Entropy of a five-state model with exclusions on the square lattice

Each site of the infinite square lattice is in one of the states a, b, c, d, e. Nearest neighbours may not form the pairs ae, bd, cc, dd, de or ee, in either order. All allowed configurations have weight 1. Bound κ = lim Z^(1/N), where Z sums these weights on a rectangle of N sites with free boundaries. The entropy per site is ln κ.

Bounds are rounded outwards (lower ones down, upper ones up), and the gaps between them come from the printed numbers.

Let λₙ and μₙ be the growth factors of Z per row on an open strip and on a cylinder, with rows of n sites. Building Z column by column instead uses a matrix S that is symmetric, because the weights are mirror symmetric. Rayleigh's principle for S, with half of a strip as trial vector, gives κ^(n−m) ≥ λₙ/λₘ for odd m < n, and tr Sⁿ gives κⁿ ≤ μₙ for even n (Calkin–Wilf).

Each growth factor is the top eigenvalue of a transfer matrix T. Rows equivalent under spatial symmetry or exchanging a with b and d with e form one class, as do those joined by a slash, which continue alike. Entry (i, j) sums the weights of all rows of class j that can follow one of class i. Rows that are forbidden, or that nothing can follow, are left out.

Strip of 1, on a, c, d: T = [2 1 1; 2 0 2; 1 1 0] has the characteristic factor x² − 2x − 5, so λ₁ = 1 + √6 ≈ 3.4495.
Strip of 2, on aa/ab, ac, ad, cd: T = [4 4 2 2; 4 2 3 2; 2 3 1 1; 2 2 1 2] has the characteristic factor x⁴ − 9x³ − 10x² + 20x − 4, so λ₂ ≈ 9.8154. Closing it changes nothing, so μ₂ = λ₂.
Strip of 3, on aaa/aba, aab, aac/abc, aad, abe, aca, acb, acd, ace, ada, adc, cac, cad, cdc, dad, dcd, dce: T = [4 4 8 2 2 2 2 2 2 1 2 2 2 1 1 1 0; 4 4 8 2 2 2 2 2 2 1 2 2 2 1 0 0 1; 4 4 4 3 3 2 2 3 3 1 1 0 2 0 1 1 1; 2 2 6 1 0 1 1 1 0 1 2 2 1 1 0 0 0; 2 2 6 0 1 1 1 0 1 1 2 2 1 1 0 0 0; 4 4 8 2 2 0 0 0 0 2 4 2 2 2 1 0 0; 4 4 8 2 2 0 0 0 0 2 4 2 2 2 0 0 0; 2 2 6 1 0 0 0 0 0 1 3 2 1 2 0 0 0; 2 2 6 0 1 0 0 0 0 1 3 2 1 2 0 0 0; 2 2 4 2 2 2 2 2 2 0 0 1 2 0 1 1 0; 2 2 2 2 2 2 2 3 3 0 0 0 1 0 1 1 1; 4 4 0 4 4 2 2 4 4 1 0 0 0 0 2 2 2; 2 2 4 1 1 1 1 1 1 1 1 0 2 0 0 0 0; 2 2 0 2 2 2 2 4 4 0 0 0 0 0 1 2 2; 2 0 4 0 0 1 0 0 0 1 2 2 0 1 0 0 0; 2 0 4 0 0 0 0 0 0 1 2 2 0 2 0 0 0; 0 2 4 0 0 0 0 0 0 0 2 2 0 2 0 0 0] maps (57, 56, 50, 33, 33, 50, 49, 31, 31, 36, 33, 46, 27, 32, 21, 20, 19) to (1627, 1605, 1417, 942, 942, 1419, 1398, 877, 877, 1021, 929, 1318, 776, 903, 590, 572, 534), so 590/21 ≤ λ₃ ≤ 776/27. Numerically, λ₃ ≈ 28.457.
Cylinder of 3, on aaa/aab, aac/abc, aad, acd: T = [8 12 3 6; 8 8 4 6; 4 8 2 4; 4 6 2 4] maps (41, 36, 25, 22) to (967, 848, 590, 518), so 518/22 ≤ μ₃ ≤ 590/25. Numerically, μ₃ ≈ 23.569.
Cylinder of 4, on aaaa/abab, aaab, aaac/abac, aaad, aabb, aabc, aacd, abad, abcd, acac, acad, acbc, acdc, acec, adad, adcd, cdcd, cdce: T = [4 8 16 4 4 16 8 4 8 4 4 4 4 4 2 4 2 0; 4 8 16 4 4 16 8 4 8 4 4 4 4 4 1 2 1 1; 4 8 12 5 4 12 8 5 8 2 4 2 3 3 2 3 1 1; 2 4 10 3 2 10 6 2 4 3 3 3 3 2 1 2 1 0; 4 8 16 4 4 16 8 4 8 4 4 4 4 4 0 0 0 2; 4 8 12 5 4 12 8 5 8 2 4 2 3 3 1 2 1 1; 2 4 8 3 2 8 6 2 5 2 2 2 3 3 1 2 1 1; 2 4 10 2 2 10 4 3 6 3 3 3 2 3 1 2 1 0; 2 4 8 2 2 8 5 3 6 2 2 2 3 3 1 2 1 1; 4 8 8 6 4 8 8 6 8 2 2 2 4 4 3 4 2 2; 2 4 8 3 2 8 4 3 4 1 4 1 1 1 1 1 0 0; 4 8 8 6 4 8 8 6 8 2 2 2 4 4 2 4 2 2; 2 4 6 3 2 6 6 2 6 2 1 2 4 4 1 3 2 2; 2 4 6 2 2 6 6 3 6 2 1 2 4 4 1 3 2 2; 2 2 8 2 0 4 4 2 4 3 2 2 2 2 1 2 1 0; 2 2 6 2 0 4 4 2 4 2 1 2 3 3 1 2 1 1; 2 2 4 2 0 4 4 2 4 2 0 2 4 4 1 2 2 2; 0 2 4 0 2 4 4 0 4 2 0 2 4 4 0 2 2 2] maps (41, 40, 35, 25, 40, 35, 23, 25, 23, 33, 20, 33, 22, 22, 17, 16, 16, 14) to (2982, 2931, 2558, 1810, 2880, 2525, 1643, 1810, 1643, 2395, 1439, 2378, 1596, 1596, 1224, 1159, 1143, 1024), so 1643/23 ≤ μ₄ ≤ 2931/40. Numerically, μ₄ ≈ 72.414.

Each eigenvalue lies between a Rayleigh quotient and the largest ratio (Tv)ᵢ/vᵢ of a positive vector (Collatz–Wielandt), and what follows uses those enclosures unrounded, or the exact values. The table takes the best m, and gives the least gap so far in ln κ over the entropy, Δ ≈ 1.07 per site. The time at n = 5 includes finding μ₅.
n | m | κ ≥ | κ ≤ | gap/Δ | time
2 | 1 | 2.8454 | 3.1330 | 9.0% | <0.01 s
3 | 1 | 2.8722 | – | 8.1% | <0.01 s
4 | 3 | 2.9018 | 2.9172 | 0.49% | 0.01 s
5 | 3 | 2.9020 | – | 0.49% | 0.05 s
6 | 5 | 2.9022 | 2.9041 | 0.061% | 0.4 s
7 | 5 | 2.9022 | – | 0.061% | 0.5 s
8 | 7 | 2.90225 | 2.90256 | 0.010% | 16 s

Parity matters here: μ₃^(1/3) = 2.867 is below κ. The trial vector may also weight the states a, b, c, d, e along each side of the strip: (8, 8, 7, 5, 5) lifts √(λ₃/λ₁) from 2.87222 to 2.90169, and (9, 9, 8, 6, 6) lifts √(λ₅/λ₃) from 2.90203 to 2.90225.

Altogether 1.06548 ≤ ln κ ≤ 1.06560. With activities exp(∓0.05) for state c, μ₈ gives κ ≤ 2.87359 and κ ≤ 2.93255. By convexity, with κ ≥ 2.90225, its share ρ of the sites obeys 0.1984 ≤ ρ ≤ 0.2078.